Dicke model of 10 + 1 qubits

Qubits with Pauli matrices X, Y, Z form groups of N = 10 and 1, and Σₛ sums over group s. They couple to an untruncated mode through q = a + a† and yₛ = ΣₛXᵢ/√Nₛ. In units of a's quantum,
H = a†a + 0.5Σ₁Zᵢ + 2Σ₂Zᵢ + 0.5qy₁ + 0.3qy₂.
Enclose the ground energy E over all spin sectors, and ⟨q²⟩.

Bounds are rounded outwards (lower ones down, upper ones up), and product states' energies are rounded up. Gaps come from the printed numbers.

With |A|² = A†A, a†a = |a − a†|²/4 + q²/4 − 1/2, so the commuting coordinates x = (q, y₁, y₂) have the potential xᵀKx/4, with K = [1, 1, 0.6; 1, 0, 0; 0.6, 0, 0]. The qubits' splittings are Δ = 1, 4. If each group were an oscillator (Holstein–Primakoff), the squared frequencies would be the eigenvalues of diag(1, 1, 4)(K + diag(0, 1, 4)), so z³ − 18z² + 30.56z + 1.44 = 0 and z ≈ −0.0459, 1.95, 16.1. A negative root means that ⟨X⟩ = 0 is unstable at large N, so there is no estimate. A product state with ⟨X⟩ = 0.41, 0.209, and each mode in its best Gaussian state, gives E ≤ −7.021. Ritz's method on 682 permutation-symmetric states about ⟨X⟩ = 0 gives E ≤ −7.247, a gain of C ≈ 0.226.

From below, subtract |A|²/4 for one operator A on each mode and each qubit, as if the ground state were a Gaussian in x.
For a: A = (a − a†) + 0.77q + 0.68y₁ + 0.13y₂. Its commutator leaves (0.77 − 1)/2 = −0.115.
For a qubit of group 1: A = −icY + 1.08(X − y₁/√10) + (0.58q + 0.83y₁ − 0.02y₂)/√10. Its own X has the weight 1.08 + (0.83 − 1.08)/10 = 1.055, so c = 1/1.055 ≈ 0.94787 makes the commutator supply 0.5Z. In the sum over the group, Σ(X − y/√N)² = N − y² and its cross terms cancel, so the group costs 10(c² + 1.08²)/4 ≤ 5.163.
For the single qubit: A = −icY + 0.25q − 0.04y₁ + 2.03y₂, with c = 4/2.03. Adding 2.04²(y₂² − 1)/4 = 0 makes its cost (c² + 2.04²)/4 ≤ 2.012.
Let W's rows be the linear forms in x that end each A. What is left of K is
K + diag(0, 1.08², 2.04²) − WᵀW = [0.0082, 0.005, 0.004; 0.005, 0.0135, 0.0094; 0.004, 0.0094, 0.0234].
That is positive semidefinite, with the nonzero pivots 0.0082, 0.010, 0.017, so E ≥ −0.115 − 5.163 − 2.012 = −7.29.

With more digits, and with parts of W left out:
restriction | lower bound | gap/C | time
no x in the mode's A (adiabatic) | −7.522 | 1.2 | 10 ms
W diagonal | −8.419 | 5.2 | 10 ms
no q in the qubits' A | −7.491 | 1.1 | 10 ms
no y in the mode's A | −7.442 | 0.86 | 10 ms
no restriction | −7.271 | 0.11 | 10 ms

Re-optimized squares give H + 0.05q² ≥ −7.145 and H − 0.01q² ≥ −7.311. Subtracting E ≤ −7.247 and dividing shows 2.04 ≤ ⟨q²⟩ ≤ 6.4 in the ground state, where a's vacuum has 1.

With one thing changed, and C taken afresh in each row:
change | product state's ⟨X⟩ | its energy | oscillator estimate | E | gap/C
mode–qubit couplings × 0.25 | 0, 0 | −7.0000000 | −7.0091312 | [−7.0091211, −7.0091169] | 4.6e-4
× 0.5 | 0, 0 | −7.000000 | −7.039256 | [−7.039034, −7.038941] | 0.0024
× 0.75 | 0, 0 | −7.0000 | −7.1039 | [−7.1017, −7.1005] | 0.012
× 1.5 | 0.923, 0.751 | −9.630 | unstable | [−9.819, −9.670] | 3.7
× 2 | 0.977, 0.909 | −15.112 | unstable | [−15.241, −15.127] | 7.6
each N × 4 | 0.41, 0.209 | −28.086 | unstable | [−28.365, −28.315] | 0.22
each N × 20 | 0.41, 0.209 | −140.434 | unstable | [−140.723, −140.618] | 0.57